A two-dimensional acceptor with heavy–light hole mixing

In effective atomic units H = ½p² + 0.3[(p_x² − p_y²)σ_x + 2p_xp_yσ_y] − ½σ_z − 1/r, with Pauli matrices σ for the two hole subbands. Enclose E, the second level with F_z = L_z + σ_z = 1, in the 2D continuum.

Bounds are rounded outwards (lower ones down, upper ones up), and each ε up to which W ≥ 0 is proved is rounded down. Gaps and percentages come from the printed numbers.

The bands' inverse masses are 0.4 and 1.6. At p = 0 the states σ_z = 1, −1 have energies −0.5 and 0.5, so the lowest edge is E₀ = −0.5. The kinetic energy is ½p·Gp for a 4×4 matrix G, whose symmetric choice has eigenvalues −0.2, 1 (×2) and 2.2. The momenta commute, so 0.6iε_abσ_z can be added to G_ab for free, which makes them 0.4 (×3) and 2.8.

The kinetic energy is at least 0.2p², and the sector's second Coulomb level has n = 3/2, so E ≥ −1/(2·0.4·1.5²) − 0.5 ≥ −1.0556.

To prove E ≥ ε, show that H − ε has at most one negative eigenvalue. For a share t of the kinetic energy, write H − ε = [t(p² + λ²)/2 − 1/r] + W. The bracket is diagonal in the Sturmians, which are Coulomb functions with the common exponent λ and ⟨1/r⟩ = 1. Its entries are tλn − 1, with n = radial nodes + |m| + ½, so only the first few are negative. W is a sum of squares ‖Xψ‖². Projecting each Xψ on a few Sturmians can only lower it, and leaves a finite matrix (Bazley–Fox).

Take t = 0.39, λ = 1.45 and ε = −0.91, so that W = ½p·(G − 0.39)p + diag(0.0000125, 1.0000125). Drop the last term, which is positive. Let c₁ to c₁₀ be ψ's coefficients on (n, m, spin) = (1/2, 0, ↑), (3/2, 0, ↑), (5/2, 0, ↑), (5/2, 2, ↓), (7/2, 0, ↑), (7/2, 2, ↓), (9/2, 0, ↑), (9/2, 2, ↓), (11/2, 0, ↑), (11/2, 2, ↓). The bracket is nonnegative on all others, and on these it gives
  −0.71725c₁² − 0.15175c₂² + 0.41375c₃² + 0.41375c₄² + 0.97925c₅² + 0.97925c₆² + 1.54475c₇² + 1.54475c₈² + 2.11025c₉² + 2.11025c₁₀².
Projected on n ≤ 9/2, the term in p·(G − t)p adds
  0.2064(c₁ + (6/7)c₂ − (5/14)c₃ − 2.151c₄ − (1/2)c₅ − (15√30/61)c₆ − (9/14)c₇ − 0.9998c₈ − (5/14)c₉ − 0.5091c₁₀)²
  + 0.3791(c₂ + (3/4)c₃ + (15√6/122)c₄ − (7/12)c₅ − 1.571c₆ − (3/4)c₇ − 1.166c₈ − (5/12)c₉ − 0.5939c₁₀)²
  + 0.4975(c₃ + (10√6/61)c₄ + (5/9)c₅ + 0.2993c₆ − c₇ − (30√10/61)c₈ − (5/9)c₉ − 0.7919c₁₀)²
  + 0.03563(c₄ + 0.4228c₆ − 0.06333c₈ − 0.03225c₁₀)²
  + 0.4914(c₅ + (6√30/61)c₆ − c₉ − (6√210/61)c₁₀)²
  + 0.04079(c₆ + 0.4609c₈ − 0.07626c₁₀)²
  + 0.04018(c₈ + (√21/7)c₁₀)²
  + 0.02151(c₁₀)².
The sum has the diagonal −0.511, 0.379, 1.15, 1.52, 1.80, 2.52, 2.34, 3.52, 2.85, 3.65. Eliminating c₁₀ down to c₁ gives the pivots 3.65, 2.54, 3.18, 1.88, 2.31, 1.34, 1.41, 0.652, 0.018, −0.717. With only one negative pivot, E ≥ −0.91.

Now every square is projected on n ≤ N + 1. The upper bound is Rayleigh–Ritz's on n ≤ N, with its own λ, and both are checked in interval arithmetic.
N | functions | λ | t | lower | upper | gap/binding | seconds, given λ
3/2 | 2 | 1.4 | 0.39 | −0.95 | −0.72 | 0.71 | 0.04
5/2 | 4 | 1.4 | 0.39 | −0.888 | −0.730 | 0.49 | 0.04
9/2 | 8 | 1.2 | 0.39 | −0.859 | −0.801 | 0.18 | 0.04
13/2 | 12 | 1.2 | 0.39 | −0.841 | −0.8162 | 0.077 | 0.04
19/2 | 18 | 1.2 | 0.39 | −0.8312 | −0.8202 | 0.034 | 0.05
27/2 | 26 | 1.2 | 0.39 | −0.8268 | −0.82137 | 0.017 | 0.1
39/2 | 38 | 1.2 | 0.39 | −0.8244 | −0.82173 | 0.0083 | 0.07
55/2 | 54 | 1.2 | 0.39 | −0.8232 | −0.82185 | 0.0042 | 0.09
79/2 | 78 | 1.2 | 0.39 | −0.82254 | −0.82188 | 0.0021 | 0.09
111/2 | 110 | 1.2 | 0.39 | −0.82224 | −0.82189 | 0.0011 | 0.1
159/2 | 158 | 1.2 | 0.39 | −0.82207 | −0.82190 | 5.3e-4 | 0.2
The binding energy obeys 0.32190 ≤ E₀ − E ≤ 0.32207, and relative gaps use its lower end. The earlier lower bounds fall short of the best upper one by 73% (heaviest mass) and 27% (the worked projection).

At N = 159/2 and λ = 1.2, a small t leaves more Sturmians with tλn < 1, and a large t makes W ≥ 0 fail sooner:
t | 1/(tλ) | W ≥ 0 is proved up to ε = | lower
0.04 | 20.8 | −0.5288 | −0.8297
0.1 | 8.33 | −0.5720 | −0.8237
0.2 | 4.17 | −0.6440 | −0.82255
0.39 | 2.14 | −0.7808 | −0.82207

The best Ritz function's moments (uncertified) are ⟨1/r⟩ ≈ 0.704, ⟨r⟩ ≈ 2.35, ⟨p²⟩ ≈ 1.37 and ⟨σ_z⟩ ≈ 0.940. The weights of abs(m) = 0 and 2 are 0.9700 and 0.0300.

Other levels, bounded the same way:
sector | level | lower | upper | level − E ≥ | ≤
F_z = 0 | 1 | −0.79873 | −0.79870 | 0.02317 | 0.02337
F_z = 2 | 1 | −0.76268 | −0.76267 | 0.05922 | 0.05940
F_z = −1 | 1 | −2.51070 | −2.51009 | −1.68880 | −1.68802
F_z = 1 | 1 | −3.28838 | −3.28788 | −2.46648 | −2.46581

Varying the coefficient of −σ_z:
coefficient of −σ_z | E₀ | binding at least | at most
0 | 0 | 0.36998 | 0.37014
0.25 | −0.25 | 0.33998 | 0.34015
0.5 | −0.5 | 0.32190 | 0.32207
1 | −1 | 0.29920 | 0.29938
2 | −2 | 0.27583 | 0.27600